Sum-rule bounds on the Van Vleck susceptibility of MgH₃⁻

MgH₃⁻ is trigonal planar, in the yz plane with one bond along z. It has Mg–H = 1.80 Å. Ĥ is the Coulomb Hamiltonian of 6 electrons (10 more are frozen) in 6 orbitals: 3a₁′² 2e′⁴ of Hartree–Fock (RHF) in aug-cc-pVDZ, and the 3 virtual combinations spanning their coupled response to a magnetic field along z. Its rounded integrals define a finite-basis problem, not the continuum one. Energies are in Eh, with totals counted from E(RHF) = −201.310 Eh. The Fock levels are 3a₁′ −0.236 (58% on H), 2e′ −0.158 (67% on H), v₁ 0.305, v₂ 0.343 and v₃ 0.757. Percentages are uncertified weights of orbitals on sets of like atoms and, below, of vectors in excitations i → a of the RHF determinant (only the largest are listed).

ψ is the lowest of 52 ¹A₁ states (in C₂v). An excited state n, at ω above it, has strength s = |⟨n|L_z|ψ⟩|², with the electrons' angular momentum taken about the centre of nuclear charge. Bound ξ_zz = ½Σs/ω in atomic units, from the sums m_k = Σsωᵏ, which are expectation values in ψ, and a sharp floor under ω. Bounds are rounded outwards. Widths are taken from the printed bounds; other table entries, intermediate steps and diagnostics use unrounded values.

L_z takes ψ into 43 excited ¹A₂ states, as 55% 2e′ → v₁, 19% 3a₁′ → v₃ and 13% 2e′ → v₃. The lowest (91% 2e′ → v₁) has ω ≥ Δ = 0.256. Both ψ and Δ come from an untimed diagonalization, and are then verified. The sums are m₀ = 5.16054, m₁ = 2.03194, m₂ = 1.04992 and m₃ = 0.667143. Putting every ω at Δ gives Unsöld's ξ_zz ≤ ½m₀/Δ = 2.5803/0.256 ≈ 10.1. The mean is a₁ = m₁/m₀ = 0.39375, so by convexity ξ_zz ≥ 2.5803/0.39375 ≈ 6.55. With the variance b₁² = m₂/m₀ − a₁² ≈ 0.04842, the worst case is a 2×2 matrix with elements a₁, b₁ and a* that has one level at Δ. That needs a* = 0.256 + 0.04842/(0.39375 − 0.256) ≈ 0.6075, so ξ_zz ≤ 2.5803/(0.39375 − 0.04842/0.6075) ≈ 8.22. From m₃ the true element is a₂ ≈ 0.6218, and 2.5803/(0.39375 − 0.04842/0.6218) ≈ 8.168 is a lower bound again. In general the sums through m_2k fix k Lanczos steps, and ξ_zz = ½m₀/(a₁ − b₁²/(a₂ − b₂²/…)). As the derivatives of 1/ω alternate in sign, this is too low when cut off after a_k (Gauss), and too high when closed by the a* that puts a pole at Δ (Radau):
k | a_k | b_k | a* | ξ_zz ≥ | ≤ | width/middle
1 | 0.3937 | 0.2200 | 0.6075 | 6.55 | 8.22 | 23%
2 | 0.6218 | 0.05764 | 0.4875 | 8.168 | 8.191 | 0.28%
3 | 0.6576 | 0.3038 | 0.7986 | 8.1848 | 8.1885 | 0.045%
4 | 1.204 | 0.5400 | 0.9758 | 8.18707 | 8.18794 | 0.011%

The 4 steps take 0.5 ms. At k = 2, Gauss puts the rounded strengths 3.768 at 0.260 and 1.393 at 0.756, and Radau 3.644 at 0.256, 0.214 at 0.483 and 1.303 at 0.764. The uncertified spectrum's main lines are 3.63 at 0.256 (91% 2e′ → v₁), 0.966 at 0.733 (90% 2e′ → v₃) and 0.414 at 0.803 (91% 3a₁′ → v₃). Radau's pole at Δ gives 87% of its bound, and the real level 87% of ξ_zz. The upper side has 13% of the unrounded slack.

For comparison, coupled Hartree–Fock with all electrons and all of aug-cc-pVDZ gives ξ_zz = 8.60 (uncertified). Adding the diamagnetic term −¼⟨Σ(x² + y²)⟩ = −13.22097 of all electrons to the last row puts the magnetizability along z, in this space and about this origin, in [−5.034, −5.033].

Changing Mg–H from 1.80 Å, with new orbitals:
Mg–H | Δ | m₀ | a₁ | b₁ | ξ_zz at k = 1 | at k = 4
1.60 Å | 0.252 | 4.500 | 0.4004 | 0.237 | [5.61, 7.23] | [7.1946, 7.1959]
2.10 Å | 0.258 | 6.290 | 0.3824 | 0.200 | [8.22, 10.04] | [10.0109, 10.0115]
2.40 Å | 0.258 | 7.608 | 0.3745 | 0.186 | [10.1, 12.2] | [12.1653, 12.1659]
2.90 Å | 0.260 | 10.24 | 0.3669 | 0.167 | [13.9, 16.4] | [16.3125, 16.3131]

So ξ_zz rises at each step from 1.60 Å to 2.90 Å.